Ising frustrated two-leg ladder, with J₁, J₂, J₃, J₄, J₅ and h

Each cell of an infinite frustrated two-leg ladder has spins a and b, each ±1. A prime marks a spin of the previous cell, and a double prime one of the cell before that. The energy is the sum over cells of w = J₁ab + J₂(aa′ + bb′) + J₃(ab′ + ba′) + J₄aba′b′ + J₅(ab″ + ba″) − h(a + b). Bound the least energy per cell, E₀, over all sequences, for (J₁, J₂, J₃, J₄, J₅, h) = (1, 1, 2, 2, 2, 3), (2, −1, −2, 2, 2, 3) and (3, 1, −2, 2, −1, 1).

Write a cell (a, b) as U = ++, X = +−, Y = −+ or D = −−. A sequence is a walk v → v′ on 16 states, the last two cells, and w(x) is the cost of appending x. For any function u, u(v′) − u(v) telescopes, so E₀ ≥ min [w + u(v′) − u(v)] over all steps. Any cycle's mean cost is an upper bound, and the best u reaches the minimum mean cycle.

For (1, 1, 2, 2, 2, 3), no step is cheaper than appending U to DD, so E₀ ≥ 1 − 2 − 4 + 2 − 4 − 6 = −13. Howard's policy iteration chooses one step p from each state, at first the cheapest. It keeps the best cycle, reroutes the states that miss it, and solves u(v) = w − (cycle mean) + u(v′) along p. The next round takes the steps of least w + u(v′). The table gives each round's p, after rerouting, and its u.

v | w(U) | w(X) | w(Y) | w(D) | p₁ | u₁ | p₂ | u₂ | p₃ | u₃
UU | 7 | −3 | −3 | −1 | X | 2 | X | 2 | D | 2
UX | −3 | −1 | 3 | 1 | U | 0 | U | 0 | D | 0
UY | −3 | 3 | −1 | 1 | X | 4 | X | 4 | D | 7
UD | −5 | −3 | −3 | 11 | U | 2 | X | −6 | X | −3
XU | 3 | −7 | 1 | 3 | X | −2 | X | −2 | X | −1
XX | −7 | −5 | 7 | 5 | U | −4 | U | −4 | U | −2
XY | −7 | −1 | 3 | 5 | X | 0 | X | 0 | X | 3
XD | −9 | −7 | 1 | 15 | U | −2 | X | −10 | X | −7
YU | 3 | 1 | −7 | 3 | Y | 2 | Y | 2 | Y | 6
YX | −7 | 3 | −1 | 5 | U | −4 | U | −4 | U | −2
YY | −7 | 7 | −5 | 5 | U | 0 | U | 0 | U | 5
YD | −9 | 1 | −7 | 15 | U | −2 | Y | −6 | U | 0
DU | −1 | −3 | −3 | 7 | X | 2 | X | 2 | X | 3
DX | −11 | −1 | 3 | 9 | U | −8 | U | −8 | U | −6
DY | −11 | 3 | −1 | 9 | U | −4 | U | −4 | U | 1
DD | −13 | −3 | −3 | 19 | U | −6 | U | −6 | U | −4

Gaps are relative to the full range of the energy per cell, from the minimum to the maximum mean cycle, 25.
Round 1: repeating (UX) gives E₀ ≤ −5. A worst step, UD → DX, gives E₀ ≥ −3 − 8 − 2 = −13, a gap of 32%.
Round 2: repeating (UX) gives E₀ ≤ −5. A worst step, UU → UD, gives E₀ ≥ −1 − 6 − 2 = −9, a gap of 16%.
Round 3: repeating (DXUX) gives E₀ ≤ −6. Take u = u₃. Then no excess Δ = w + u(v′) − u(v) + 6 is negative:

v | u | Δ(U) | Δ(X) | Δ(Y) | Δ(D)
UU | 2 | 13 | 1 | 8 | 0
UX | 0 | 2 | 3 | 12 | 0
UY | 7 | 2 | 0 | 3 | 0
UD | −3 | 7 | 0 | 7 | 16
XU | −1 | 12 | 0 | 15 | 7
XX | −2 | 0 | 1 | 18 | 6
XY | 3 | 2 | 0 | 11 | 8
XD | −7 | 7 | 0 | 15 | 24
YU | 6 | 5 | 1 | 0 | 0
YX | −2 | 0 | 9 | 10 | 6
YY | 5 | 0 | 6 | 1 | 6
YD | 0 | 0 | 1 | 0 | 17
DU | 3 | 4 | 0 | 7 | 7
DX | −6 | 0 | 9 | 18 | 14
DY | 1 | 0 | 6 | 9 | 14
DD | −4 | 0 | 1 | 8 | 25

Δ vanishes along DX → XU → UX → XD → DX, which repeats (UXDX), so E₀ = −J₄ − 2J₅ = −6. The only other such cycle, (UYDY), shares no state with it, so there is no residual entropy. Now vary J₂ alone. As E₀ is concave, certificates at the crossings and limits (not shown) prove the whole table.

a ground state | E₀ | range
(X) | 2J₂ − 7 | J₂ ≤ 1/2
(UXDX) | −6 | 1/2 ≤ J₂ ≤ 7/2
(XY) | 1 − 2J₂ | J₂ ≥ 7/2

For (2, −1, −2, 2, 2, 3), no step is cheaper than appending U to DU, so E₀ ≥ 2 − 2 − 4 + 2 − 4 − 6 = −12.

v | w(U) | w(X) | w(Y) | w(D) | p₁ | u₁ | p₂ | u₂
UU | −4 | −4 | −4 | 12 | U | 0 | X | 2
UX | −2 | 2 | −2 | 2 | U | −2 | D | 0
UY | −2 | −2 | 2 | 2 | U | −2 | D | 2
UD | 8 | −4 | −4 | 0 | X | −10 | X | −4
XU | −8 | −8 | 0 | 16 | U | −4 | X | −2
XX | −6 | −2 | 2 | 6 | U | −6 | U | −2
XY | −6 | −6 | 6 | 6 | U | −6 | X | −2
XD | 4 | −8 | 0 | 4 | X | −14 | X | −8
YU | −8 | 0 | −8 | 16 | U | −4 | U | 0
YX | −6 | 6 | −6 | 6 | U | −6 | U | −2
YY | −6 | 2 | −2 | 6 | U | −6 | U | 0
YD | 4 | 0 | −8 | 4 | Y | −14 | Y | −6
DU | −12 | −4 | −4 | 20 | U | −8 | U | −4
DX | −10 | 2 | −2 | 10 | U | −10 | U | −6
DY | −10 | −2 | 2 | 10 | U | −10 | U | −4
DD | 0 | −4 | −4 | 8 | X | −10 | X | −4

Gaps are relative to the full range, 20.
Round 1: repeating (U) gives E₀ ≤ −4. A worst step, UX → XD, gives E₀ ≥ 2 − 14 + 2 = −10, a gap of 30%.
Round 2: repeating (DXUX) gives E₀ ≤ −6. Take u = u₂. Then no excess Δ = w + u(v′) − u(v) + 6 is negative:

v | u | Δ(U) | Δ(X) | Δ(Y) | Δ(D)
UU | 2 | 2 | 0 | 2 | 12
UX | 0 | 2 | 6 | 2 | 0
UY | 2 | 2 | 0 | 6 | 0
UD | −4 | 14 | 0 | 2 | 6
XU | −2 | 2 | 0 | 10 | 20
XX | −2 | 0 | 4 | 8 | 6
XY | −2 | 2 | 0 | 14 | 8
XD | −8 | 14 | 0 | 10 | 14
YU | 0 | 0 | 6 | 0 | 18
YX | −2 | 0 | 12 | 0 | 6
YY | 0 | 0 | 6 | 4 | 6
YD | −6 | 12 | 6 | 0 | 12
DU | −4 | 0 | 6 | 8 | 26
DX | −6 | 0 | 12 | 8 | 14
DY | −4 | 0 | 6 | 12 | 14
DD | −4 | 6 | 0 | 2 | 14

Δ vanishes along XY → YX → XY, which repeats (XY), so E₀ = 2J₃ + J₄ − J₁ − 2J₂ − 2J₅ = −6. The only other such cycles, (UXDX) and (UYDY), share no state with it or each other, so there is no residual entropy. Now vary J₂ alone.

a ground state | E₀ | range
(U) | 2J₂ − 2 | J₂ ≤ −2
(UXDX) | −6 | −2 ≤ J₂ ≤ −1
(XY) | −8 − 2J₂ | J₂ ≥ −1

For (3, 1, −2, 2, −1, 1), no step is cheaper than appending Y to XX, so E₀ ≥ −3 − 2 − 4 + 2 − 2 = −9.

v | w(U) | w(X) | w(Y) | w(D) | p₁ | u₁
UU | −1 | −5 | −5 | 11 | X | −2
UX | −3 | 5 | −7 | 5 | Y | −2
UY | −3 | −7 | 5 | 5 | X | −2
UD | 3 | −5 | −5 | 7 | X | −2
XU | 1 | −3 | −7 | 9 | Y | −4
XX | −1 | 7 | −9 | 3 | Y | −4
XY | −1 | −5 | 3 | 3 | X | 0
XD | 5 | −3 | −7 | 5 | Y | −4
YU | 1 | −7 | −3 | 9 | X | −4
YX | −1 | 3 | −5 | 3 | Y | 0
YY | −1 | −9 | 7 | 3 | X | −4
YD | 5 | −7 | −3 | 5 | X | −4
DU | 3 | −5 | −5 | 7 | X | −2
DX | 1 | 5 | −7 | 1 | Y | −2
DY | 1 | −7 | 5 | 1 | X | −2
DD | 7 | −5 | −5 | 3 | X | −2

Round 1: repeating (XY) gives E₀ ≤ −5. Take u = u₁. Then no excess Δ = w + u(v′) − u(v) + 5 is negative:

v | u | Δ(U) | Δ(X) | Δ(Y) | Δ(D)
UU | −2 | 4 | 0 | 0 | 16
UX | −2 | 0 | 8 | 0 | 8
UY | −2 | 0 | 0 | 8 | 8
UD | −2 | 8 | 0 | 0 | 12
XU | −4 | 8 | 4 | 0 | 16
XX | −4 | 4 | 12 | 0 | 8
XY | 0 | 0 | 0 | 4 | 4
XD | −4 | 12 | 4 | 0 | 12
YU | −4 | 8 | 0 | 4 | 16
YX | 0 | 0 | 4 | 0 | 4
YY | −4 | 4 | 0 | 12 | 8
YD | −4 | 12 | 0 | 4 | 12
DU | −2 | 8 | 0 | 0 | 12
DX | −2 | 4 | 8 | 0 | 4
DY | −2 | 4 | 0 | 8 | 4
DD | −2 | 12 | 0 | 0 | 8

Δ vanishes along XY → YX → XY, which repeats (XY), so E₀ = 2J₃ + J₄ − J₁ − 2J₂ − 2J₅ = −5. Other cycles, such as (UXY), (UYX) and (UXUY), have no excess either. In all, 10 steps on 6 states lie on such cycles. The largest eigenvalue of their adjacency matrix is the root 1.6180 of x² − x − 1, whose logarithm, 0.481, is the residual entropy per cell. Now vary h ≥ 0 alone.

a ground state | E₀ | range
(XY) | −5 | 0 ≤ h ≤ 1
(UXUY) | −4 − h | 1 ≤ h ≤ 5
(U) | 1 − 2h | h ≥ 5